Magnetization curves of an Ising model on the fcc lattice, with J₁, J₃ and J₄

The infinite fcc lattice consists of the integer points (x, y, z) with x + y + z even, with metric R² = x² + y² + z². Each site has a spin σ = ±1, and H = Σ J σᵢσⱼ, counting each pair once, with couplings labelled by symmetry class.

class | R² | example | pairs per site
1 | 2 | (0,0,0) to (1,1,0) | 6
3 | 6 | (0,0,0) to (2,1,1) | 12
4 | 8 | (0,0,0) to (2,2,0) | 6

Bound the least energy per site E₀ at each magnetization M from 0 to 1, for (J₁, J₃, J₄) = (3, 2, −1), (12, 2, 1), (20, 11, 10) and (12, 1, 3).

With spatial averages M = ⟨σ⟩ and C = ⟨σᵢσⱼ⟩, the energy per site is E = 6J₁C₁ + 12J₃C₃ + 6J₄C₄. An inequality that holds in every state of a small cluster can be averaged over all the cluster's symmetry images. That makes it a linear constraint on these moments in any configuration, periodic or not. Below, a, b, c, … are the values on a cluster's sites, in order, and brackets give the classes of their pairs. Coexisting domains of two structures attain the chord between their points (M, E). Kanamori's method proves a chord to be E₀ by writing E minus the chord as a sum of nonnegative terms.

For (3, 2, −1), E = 18C₁ + 24C₃ − 6C₄. A search of periodic cells suggests these structures, with moments (M, C₁, C₃, C₄):
I: σ = −1 only where y ≡ 0 mod 2 (2-site cell, L1₀ order); (0, −1/3, −1/3, 1); E = −20
II: σ = −1 only at (0,0,0), with periods (2,0,0), (0,2,0), (0,0,2) (4-site cell, L1₂ order); (1/2, 0, 0, 1); E = −6
III: σ = +1 everywhere; (1, 1, 1, 1); E = 36

On the right triangle a (0,0,0), b (2,2,0), c (1,0,1) [ac in class 1; bc in 3; ab in 4], ⟨(b+c−a)²⟩ = 3 − 2C₁ + 2C₃ − 2C₄ ≥ 1, as the sum is odd, so L₁ = 1 − C₁ + C₃ − C₄ ≥ 0.
On the tetrahedron a (0,−1,−1), b (2,0,0), c (1,1,0), d (1,0,1) [bc, bd, cd in 1; ab, ac, ad in 3], ⟨(a+b+c+d−1)²⟩ = 5 − 8M + 6C₁ + 6C₃ ≥ 1, so L₂ = 2 − 4M + 3C₁ + 3C₃ ≥ 0.
Chord I–II is exact, as E − (28M − 20) = 3L₁ + 7L₂ + 3(1 − C₄) ≥ 0.
On (0,0,0), (2,1,1) [in class 3], L₃ = ⟨(1−a)(1−b)⟩ = 1 − 2M + C₃ ≥ 0.
On (0,0,0), (1,1,0) [in class 1], L₄ = ⟨(1−a)(1−b)⟩ = 1 − 2M + C₁ ≥ 0.
Chord II–III is exact, as E − (84M − 48) = 24L₃ + 18L₄ + 6(1 − C₄) ≥ 0.

So in a field, with energy E − hM, M = 0 for 0 < h < 28, M = 1/2 for 28 < h < 84 and M = 1 for h > 84. A linear program at fixed M also bounds E₀, starting from the range that the one-site moment leaves each term alone (Fréchet's inequalities). The table gives its bound at the M of I and II as larger clusters are admitted, and the worst gap there, relative to the 20 by which I beats a random arrangement with the same M, which has E = 0.

M | 0 | 1/2 | gap
each term alone (Fréchet) | −48 | −6 | 140%
plus L on ≤ 3 sites | −48 | −6 | 140%
plus L on ≤ 4 sites | −20 | −6 | 0

For (12, 2, 1), E = 72C₁ + 24C₃ + 6C₄. The candidates are:
I: M = 0, E = −26
IV: σ = −1 only where 5x + z ≡ 0, 2, 4, 7 mod 10 (10-site cell); (1/5, −1/5, −1/5, 7/15); E = −82/5
V: σ = −1 only where 3x + z ≡ 0, 2 mod 6 (6-site cell); (1/3, −1/9, −1/9, 5/9); E = −22/3
II: M = 1/2, E = 6
VI: σ = −1 only where 3x + z ≡ 0 mod 6 (6-site cell); (2/3, 1/3, 1/3, 5/9); E = 106/3
VII: σ = −1 only at (0,0,0), with periods (2,0,0), (1,3,0), (1,0,3) (9-site cell); (7/9, 5/9, 5/9, 5/9); E = 170/3
III: M = 1, E = 102

On the regular tetrahedron a (0,0,0), b (1,1,0), c (1,0,1), d (0,1,1) [all pairs in class 1], ⟨(a+b+c+d−1)²⟩ = 5 − 8M + 12C₁ ≥ 1, so L₅ = 1 − 2M + 3C₁ ≥ 0.
On the centred hexagon a (0,1,−1), b (1,2,−1), c (0,0,0), d (1,1,0), e (2,2,0), f (1,0,1), g (2,1,1) [ab, ac, ad, bd, be, cd, cf, de, df, dg, eg, fg in 1; ae, af, bc, bg, cg, ef in 3; ag, bf, ce in 4], ⟨(a+b+c+2d+e+f+g−1)²⟩ = 11 − 16M + 36C₁ + 12C₃ + 6C₄ ≥ 1, so L₆ = 5 − 8M + 18C₁ + 6C₃ + 3C₄ ≥ 0.
Chord I–IV is exact, as E − (48M − 26) = 4L₂ + 8L₅ + 2L₆ ≥ 0.
On the sites of L₆, ⟨(a+b+c+d+e+f+g−2)²⟩ = 11 − 28M + 24C₁ + 12C₃ + 6C₄ ≥ 1, so L₇ = 5 − 14M + 12C₁ + 6C₃ + 3C₄ ≥ 0.
Chord IV–V is exact, as E − (68M − 30) = 4L₂ + 12L₅ + 2L₇ ≥ 0.
On the sites of L₆, ⟨(a+b+c+2d+e+f+g−3)²⟩ = 19 − 48M + 36C₁ + 12C₃ + 6C₄ ≥ 1, so L₈ = 3 − 8M + 6C₁ + 2C₃ + C₄ ≥ 0.
Chord V–II is exact, as E − (80M − 34) = 4L₂ + 8L₅ + 6L₈ ≥ 0.
On the sites of L₆, ⟨(a+b+c+d+e+f+g−4)²⟩ = 23 − 56M + 24C₁ + 12C₃ + 6C₄ ≥ 1, so L₉ = 11 − 28M + 12C₁ + 6C₃ + 3C₄ ≥ 0.
Chord II–VI is exact, as E − (176M − 82) = 12L₃ + 48L₄ + 2L₉ ≥ 0.
On a (0,0,0), b (2,0,0), c (1,1,0), d (0,2,0), e (1,0,1), f (0,1,1), g (2,1,1), k (1,2,1), l (0,0,2), m (1,1,2), o (2,2,2), add these lines, whose means follow the arrows:
  a − 7(c + e + f + g + k + m + o) − 8(b + d + l) → −72M
  bc + be + bg + cd + ce + cf + cg + ck + df + dk + ef + eg + el + em + fk + fl + fm + gk + gm + go + km + ko + lm + mo → 24C₁
  bf + bk + bm + cl + co + de + dg + dm + eo + fo + gl + kl → 12C₃
  2(bd + bl + dl) + bo + do + lo → 9C₄
  cm + ek + fg − (ab + ad + al) → 0, in a further class 2, with R² = 4
Over 2¹¹ states the least sum is −31, so L₁₀ = 31 − 72M + 24C₁ + 12C₃ + 9C₄ ≥ 0.
Chord VI–VII is exact, as E − (192M − 278/3) = 16L₃ + 56L₄ + (2/3)L₁₀ ≥ 0.
On (0,0,0), (2,2,0) [in class 4], L₁₁ = ⟨(1−a)(1−b)⟩ = 1 − 2M + C₄ ≥ 0.
Chord VII–III is exact, as E − (204M − 102) = 24L₃ + 72L₄ + 6L₁₁ ≥ 0.
So M = 0 for 0 < h < 48, M = 1/5 for 48 < h < 68, M = 1/3 for 68 < h < 80, M = 1/2 for 80 < h < 176, M = 2/3 for 176 < h < 192, M = 7/9 for 192 < h < 204 and M = 1 for h > 204. At M = 0 the linear program's bound, with Fréchet's inequalities always kept, drops from −26 to −30 without L₆. No other single L matters there.

For (20, 11, 10), E = 120C₁ + 132C₃ + 60C₄. The candidates are:
VIII: σ = +1 only at (0,0,0), (1,1,0), (0,2,0), (0,0,2), with periods (2,0,0), (1,3,0), (1,0,3) (9-site cell); (−1/9, −1/27, −1/3, −1/27); E = −152/3
IX: σ = −1 only at (0,0,0), (1,1,0), (0,2,0), (1,0,1), with periods (2,0,0), (1,3,0), (1,0,3) (9-site cell); (1/9, −1/27, −1/3, −1/27); E = −152/3
X: σ = −1 only where z ≡ 0 mod 3 (3-site cell); (1/3, 1/9, −1/3, 1/9); E = −24
XI: σ = −1 only at (0,0,0), (0,2,0), with periods (2,0,0), (1,3,0), (1,0,3) (9-site cell); (5/9, 7/27, 1/9, 7/27); E = 184/3
VII: M = 7/9, E = 520/3
III: M = 1, E = 312

On (1,2,−1), (0,0,0), (2,1,1) [all pairs in class 3], (a+b+c)² ≥ 1 gives L₁₂ = 1 + 3C₃ ≥ 0.
On a (2,0,0), b (1,1,0), c (0,2,0), d (1,0,1), e (0,1,1), f (0,0,2), g (2,2,2) [ab, ad, bc, bd, be, ce, de, df, ef in 1; ae, bf, bg, cd, dg, eg in 3; ac, af, ag, cf, cg, fg in 4], ⟨(a+b+c+d+e+f+g)²⟩ = 7 + 18C₁ + 12C₃ + 12C₄ ≥ 1, so L₁₃ = 1 + 3C₁ + 2C₃ + 2C₄ ≥ 0.
On the sites of L₆, ⟨(a+b+c+d+e+f+g)²⟩ = 7 + 24C₁ + 12C₃ + 6C₄ ≥ 1, so L₁₄ = 1 + 4C₁ + 2C₃ + C₄ ≥ 0.
Chord VIII–IX is not proved: E + 56 = 20L₁₂ + 24L₁₃ + 12L₁₄ ≥ 0 falls 16/3 short.
On a (0,0,0), b (2,2,0), c (0,1,1), d (1,2,1), e (2,0,2), f (1,1,2) [ac, bd, cd, cf, df, ef in 1; ad, af, bc, bf, ce, de in 3; ab, ae, be in 4], ⟨(a+b+c+d+e+f−1)²⟩ = 7 − 12M + 12C₁ + 12C₃ + 6C₄ ≥ 1, so L₁₅ = 1 − 2M + 2C₁ + 2C₃ + C₄ ≥ 0.
Chord IX–X is exact, as E − (120M − 64) = 4L₁₂ + 60L₁₅ ≥ 0.
On the sites of L₁₅, ⟨(a+b+c+d+e+f−3)²⟩ = 15 − 36M + 12C₁ + 12C₃ + 6C₄ ≥ 1, so L₁₆ = 7 − 18M + 6C₁ + 6C₃ + 3C₄ ≥ 0.
Chord X–XI is exact, as E − (384M − 152) = 12L₃ + 20L₁₆ ≥ 0.
On a cluster of 11 sites, optimized weights (not listed), checked on all 2¹¹ states, give L₁₇ = 47 − 116M + 36C₁ + 24C₃ + 21C₄ ≥ 0.
Chord XI–VII is not proved: E − (504M − 4208/19) = (1188/19)L₃ + (50/19)L₁₀ + (60/19)L₁₁ + (30/19)L₁₇ ≥ 0 falls 160/57 short, at moments (13/19, 25/57, 7/19, 7/19) for which no structure was found.
Chord VII–III is exact, as E − (624M − 312) = 132L₃ + 120L₄ + 60L₁₁ ≥ 0.
So M = 1/3 for 120 < h < 384 and M = 1 for h > 624. This leaves out the structures next to an unproved chord.

For (12, 1, 3), E = 72C₁ + 12C₃ + 18C₄. The candidates are:
XII: σ = −1 only where 2x + z ≡ 0, 1 mod 4 (4-site cell, chalcopyrite-like order); (0, −1/3, 1/3, −1/3); E = −26
XIII: σ = −1 only where 2x + z ≡ 0, 2 mod 5 (5-site cell); (1/5, −1/5, 1/5, −1/5); E = −78/5
XIV: σ = −1 only where 2y − 3z ≡ 0, 1, 4, 8, 9, 13 mod 16 (16-site cell); (1/4, −1/6, 5/24, −1/6); E = −25/2
XV: σ = −1 only where 3x − z ≡ 0, 2, 5, 7 mod 12 (12-site cell); (1/3, −1/9, 5/18, −1/9); E = −20/3
XVI: σ = −1 only where x + 2z ≡ 0, 3 mod 7 (7-site cell); (3/7, −1/21, 1/3, 1/21); E = 10/7
XVII: σ = −1 only where 2x + z ≡ 0 mod 4 (4-site cell, D0₂₂ order); (1/2, 0, 1/3, 1/3); E = 10
XVIII: σ = −1 only where 2x + z ≡ 0 mod 5 (5-site cell, D1ₐ order); (3/5, 1/5, 7/15, 1/5); E = 118/5
VII: M = 7/9, E = 170/3
III: M = 1, E = 102

On the regular tetrahedron a (0,0,0), b (2,2,0), c (2,0,2), d (0,2,2) [all pairs in class 4], ⟨(a+b+c+d−1)²⟩ = 5 − 8M + 12C₄ ≥ 1, so L₁₈ = 1 − 2M + 3C₄ ≥ 0.
On a (2,0,0), b (1,1,0), c (0,2,0), d (1,0,1), e (0,1,1), f (0,0,2) [ab, ad, bc, bd, be, ce, de, df, ef in 1; ae, bf, cd in 3; ac, af, cf in 4], ⟨(a+b+c+d+e+f−1)²⟩ = 7 − 12M + 18C₁ + 6C₃ + 6C₄ ≥ 1, so L₁₉ = 1 − 2M + 3C₁ + C₃ + C₄ ≥ 0.
Chord XII–XIII is exact, as E − (52M − 26) = 12L₅ + 2L₁₈ + 12L₁₉ ≥ 0.
On the sites of L₁₀, add:
  a − 3(c + e + f + g + k + m + o) − 4(b + d + l) → −32M
  bc + be + bg + cd + ce + cf + cg + ck + df + dk + ef + eg + el + em + fk + fl + fm + gk + gm + go + km + ko + lm + mo → 24C₁
  bf + bk + bm + cl + co + de + dg + dm + eo + fo + gl + kl → 12C₃
  2(bd + bl + dl) + bo + do + lo → 9C₄
  cm + ek + fg − (ab + ad + al) → 0, in class 2
Over 2¹¹ states the least sum is −11, so L₂₀ = 11 − 32M + 24C₁ + 12C₃ + 9C₄ ≥ 0.
Chord XIII–XIV is not proved: E − (62M − 254/9) = (128/9)L₅ + (23/9)L₁₈ + (16/3)L₁₉ + (5/9)L₂₀ ≥ 0 falls 2/9 short, at moments (2/9, −5/27, 5/27, −5/27) for which no structure was found.
Chord XIV–XV is exact, as E − (70M − 30) = 16L₅ + 3L₁₈ + L₂₀ ≥ 0.
On the sites of L₂, ⟨(b+c+d−a−1)²⟩ = 5 − 4M + 6C₁ − 6C₃ ≥ 1, so L₂₁ = 2 − 2M + 3C₁ − 3C₃ ≥ 0.
On a (0,−1,−1), b (−1,0,−1), c (1,0,−1), d (0,1,−1), e (−1,−1,0), f (1,−1,0), g (0,0,0), k (2,0,0), l (−1,1,0), m (1,1,0), o (0,2,0), p (0,−1,1), r (−1,0,1), s (1,0,1), t (0,1,1), u (0,0,2), add:
  −4(k + o + u) − 6(a + b + c + d + e + f + l + m + p + r + s + t) − 14g → −98M
  3(ag + bg + cg + dg + eg + fg + gl + gm + gp + gr + gs + gt) + ab + ac + ae + af + bd + be + bl + cd + cf + cm + dl + dm + ep + er + fp + fs + lr + lt + ms + mt + pr + ps + rt + st → 60C₁
  al + am + ar + as + bf + bm + bp + bt + ce + cl + cp + ct + de + df + dr + ds + es + et + fr + ft + lp + ls + mp + mr → 24C₃
  4(ko + ku + ou) + at + bs + cr + dp + em + fl → 18C₄
  ad + ap + bc + br + cs + dt + ef + el + fm + lm + pt + rs − 4(gk + go + gu) → 0, in class 2
Over 2¹⁶ states the least sum is −36, so L₂₂ = 18 − 49M + 30C₁ + 12C₃ + 9C₄ ≥ 0.
Chord XV–XVI is not proved: E − (85M − 823/23) = (294/23)L₅ + (63/23)L₁₈ + (8/23)L₂₁ + (25/23)L₂₂ ≥ 0 falls 18/23 short, at moments (9/23, −5/69, 1/3, −5/69) for which no structure was found.
On the sites of L₁₉, ⟨(a+b+c+d+e+f−3)²⟩ = 15 − 36M + 18C₁ + 6C₃ + 6C₄ ≥ 1, so L₂₃ = 7 − 18M + 9C₁ + 3C₃ + 3C₄ ≥ 0.
Chord XVI–XVII is exact, as E − (120M − 50) = 4L₅ + 2L₂₁ + 6L₂₃ ≥ 0.
Chord XVII–XVIII is exact, as E − (136M − 58) = 12L₄ + 2L₂₁ + 6L₂₃ ≥ 0.
Chord XVIII–VII is exact, as E − (186M − 88) = 48L₄ + L₁₀ + 9L₁₁ ≥ 0.
Chord VII–III is exact, as E − (204M − 102) = 12L₃ + 72L₄ + 18L₁₁ ≥ 0.
So M = 0 for 0 < h < 52, M = 1/2 for 120 < h < 136, M = 3/5 for 136 < h < 186, M = 7/9 for 186 < h < 204 and M = 1 for h > 204. This leaves out the structures next to an unproved chord.

The searches whose results were kept took 3 s.